The total spin of the ground state of a Heisenberg magnet on an open chain of eight sites

Site i has spin sᵢ and spin vector Sᵢ (ħ = 1). How large can the total spin of a ground state be, and how much does a larger spin cost?
  (a) H = 4S₁·S₂ + 4S₂·S₃ + 4S₃·S₄ + S₄·S₅ + 4S₅·S₆ + 4S₆·S₇ + 4S₇·S₈, with all spins 1/2
  (b) H = S₁·S₂ + S₂·S₃ + S₃·S₄ + S₄·S₅ + S₅·S₆ + S₆·S₇ + S₇·S₈, with all spins 1/2

Bounds are rounded outwards (lower ones down, upper ones up). Percentages come from the rounded numbers as printed.

(a) First take 2a − b − c, where a = (1,2)(3,4)(5,6)(7,8), b = (1,2)(3,4)(5,8)(6,7), c = (1,4)(2,3)(5,6)(7,8) are products of singlets (↑↓ − ↓↑)/√2. Between two of them, Sᵢ·Sⱼ is −3/4 or 3/4 times the overlap if their bonds link i to j in an odd or even number of steps, and otherwise 0. So
  ⟨a|H|a⟩ = (3/4)(−4 − 4 − 4 − 4) = −12
  ⟨a|b⟩ = −1/2, ⟨a|H|b⟩ = (−3/8)(−4 − 4 − 4 − 4 − 4) = 15/2
  ⟨a|c⟩ = −1/2, ⟨a|H|c⟩ = (−3/8)(−4 − 4 − 4 − 4 − 4) = 15/2
  ⟨b|H|b⟩ = (3/4)(−4 − 4 − 4) = −9
  ⟨b|c⟩ = 1/4, ⟨b|H|c⟩ = (3/16)(−4 − 4 − 4 − 4 − 4 − 4) = −9/2
  ⟨c|H|c⟩ = (3/4)(−4 − 4 − 4) = −9
and ⟨H⟩ = [4·(−12) − 4·(15/2) − 4·(15/2) − 9 + 2·(−9/2) − 9]/[4 − 4·(−1/2) − 4·(−1/2) + 1 + 2·(1/4) + 1] = −90/7 ≤ −12.8571.

If the spins of two groups of sites add up to p ≥ q, the scalar product of their spin vectors is at least −q(p + 1). Two groups of sites whose spins add up to p and q have, at total spin S, a scalar product of at least [S(S+1) − p(p+1) − q(q+1)]/2. When a block's field μ equals one of its allowed values of S, S(S+1)/2 − μS is least there. A multiplet of spin 1 or more has a member with Σᵢ Sᵢᶻ ≥ 1. On it, write H as the sum of the left sides in
  (7/4)[S₁·S₂ − (S₁ + S₂)ᶻ] ≥ (7/4)[(2 − 2·(3/4))/2 − 1] = −21/16
  (7/4)[S₃·S₄ − (S₃ + S₄)ᶻ] ≥ −21/16
  (7/4)[S₅·S₆ − (S₅ + S₆)ᶻ] ≥ −21/16
  (7/4)[S₇·S₈ − (S₇ + S₈)ᶻ] ≥ −21/16
  (9/4)S₂·(S₁ + S₃) ≥ −(9/4)·(1/2)·2 = −9/4
  (7/4)S₃·(S₂ + S₄) ≥ −(7/4)·(1/2)·2 = −7/4
  (1/2)S₄·(S₃ + S₅) ≥ −(1/2)·(1/2)·2 = −1/2
  (1/2)S₅·(S₄ + S₆) ≥ −1/2
  (7/4)S₆·(S₅ + S₇) ≥ −7/4
  (9/4)S₇·(S₆ + S₈) ≥ −9/4
  (7/4)Σᵢ Sᵢᶻ ≥ 7/4
The shared terms add up: 7/4 + 9/4 = 4 for S₁·S₂, S₇·S₈, S₆·S₇; −7/4 + 7/4 = 0 for S₁ᶻ, S₂ᶻ, S₃ᶻ, S₄ᶻ, S₅ᶻ, S₆ᶻ, S₇ᶻ, S₈ᶻ; 7/4 + 7/4 + 1/2 = 4 for S₃·S₄; 7/4 + 1/2 + 7/4 = 4 for S₅·S₆; 9/4 + 7/4 = 4 for S₂·S₃; 1/2 + 1/2 = 1 for S₄·S₅. So its energy is at least −25/2 = −12.5.

Every ground state therefore has spin 0, and reaching spin 1 costs at least −25/2 + 90/7 = 5/14 ≥ 0.3571. Numerically (uncertified) the two energies are −12.958 and −10.525, so that is 15% of the true cost.

(b) First take 4a + 2b − c − d, where a = (1,2)(3,4)(5,6)(7,8), b = (1,2)(3,8)(4,5)(6,7), c = (1,2)(3,5)(4,7)(6,8), d = (1,4)(2,3)(5,6)(7,8). So
  ⟨a|H|a⟩ = (3/4)(−1 − 1 − 1 − 1) = −3
  ⟨a|b⟩ = 1/4, ⟨a|H|b⟩ = (3/16)(−1 − 1 − 1 − 1 − 1 − 1) = −9/8
  ⟨a|c⟩ = 1/4, ⟨a|H|c⟩ = (3/16)(−1 − 1 + 1 − 1 + 1 − 1) = −3/8
  ⟨a|d⟩ = −1/2, ⟨a|H|d⟩ = (−3/8)(−1 − 1 − 1 − 1 − 1) = 15/8
  ⟨b|H|b⟩ = (3/4)(−1 − 1 − 1) = −9/4
  ⟨b|c⟩ = 1/4, ⟨b|H|c⟩ = (3/16)(−1 + 1 − 1 − 1 − 1 + 1) = −3/8
  ⟨b|d⟩ = −1/8, ⟨b|H|d⟩ = (−3/32)(−1 − 1 − 1 − 1 − 1 − 1 − 1) = 21/32
  ⟨c|H|c⟩ = (3/4)(−1) = −3/4
  ⟨c|d⟩ = −1/8, ⟨c|H|d⟩ = (−3/32)(−1 − 1 − 1 + 1 − 1 + 1 − 1) = 9/32
  ⟨d|H|d⟩ = (3/4)(−1 − 1 − 1) = −9/4
and ⟨H⟩ = [16·(−3) + 16·(−9/8) − 8·(−3/8) − 8·(15/8) + 4·(−9/4) − 4·(−3/8) − 4·(21/32) − 3/4 + 2·(9/32) − 9/4]/[16 + 16·(1/4) − 8·(1/4) − 8·(−1/2) + 4 − 4·(1/4) − 4·(−1/8) + 1 + 2·(−1/8) + 1] = −1449/436 ≤ −3.3233.

A multiplet of spin 2 or more has a member with Σᵢ Sᵢᶻ ≥ 2. On it, write H as the sum of the left sides in
  −S₁ᶻ ≥ −1/2
  −S₈ᶻ ≥ −1/2
  S₁·S₂ − (S₁ + S₂)ᶻ ≥ (2 − 2·(3/4))/2 − 1 = −3/4
  S₂·S₃ − (S₂ + S₃)ᶻ ≥ −3/4
  S₃·S₄ − (S₃ + S₄)ᶻ ≥ −3/4
  S₄·S₅ − (S₄ + S₅)ᶻ ≥ −3/4
  S₅·S₆ − (S₅ + S₆)ᶻ ≥ −3/4
  S₆·S₇ − (S₆ + S₇)ᶻ ≥ −3/4
  S₇·S₈ − (S₇ + S₈)ᶻ ≥ −3/4
  2Σᵢ Sᵢᶻ ≥ 4
Here −1 − 1 + 2 = 0 for S₁ᶻ, S₈ᶻ, S₂ᶻ, S₃ᶻ, S₄ᶻ, S₅ᶻ, S₆ᶻ, S₇ᶻ. So its energy is at least −9/4 = −2.25.

Every ground state therefore has spin at most 1, and reaching spin 2 costs at least −9/4 + 1449/436 = 117/109 ≥ 1.0733. Numerically the two energies are −3.375 and −1.832, so that is 70% of the true cost.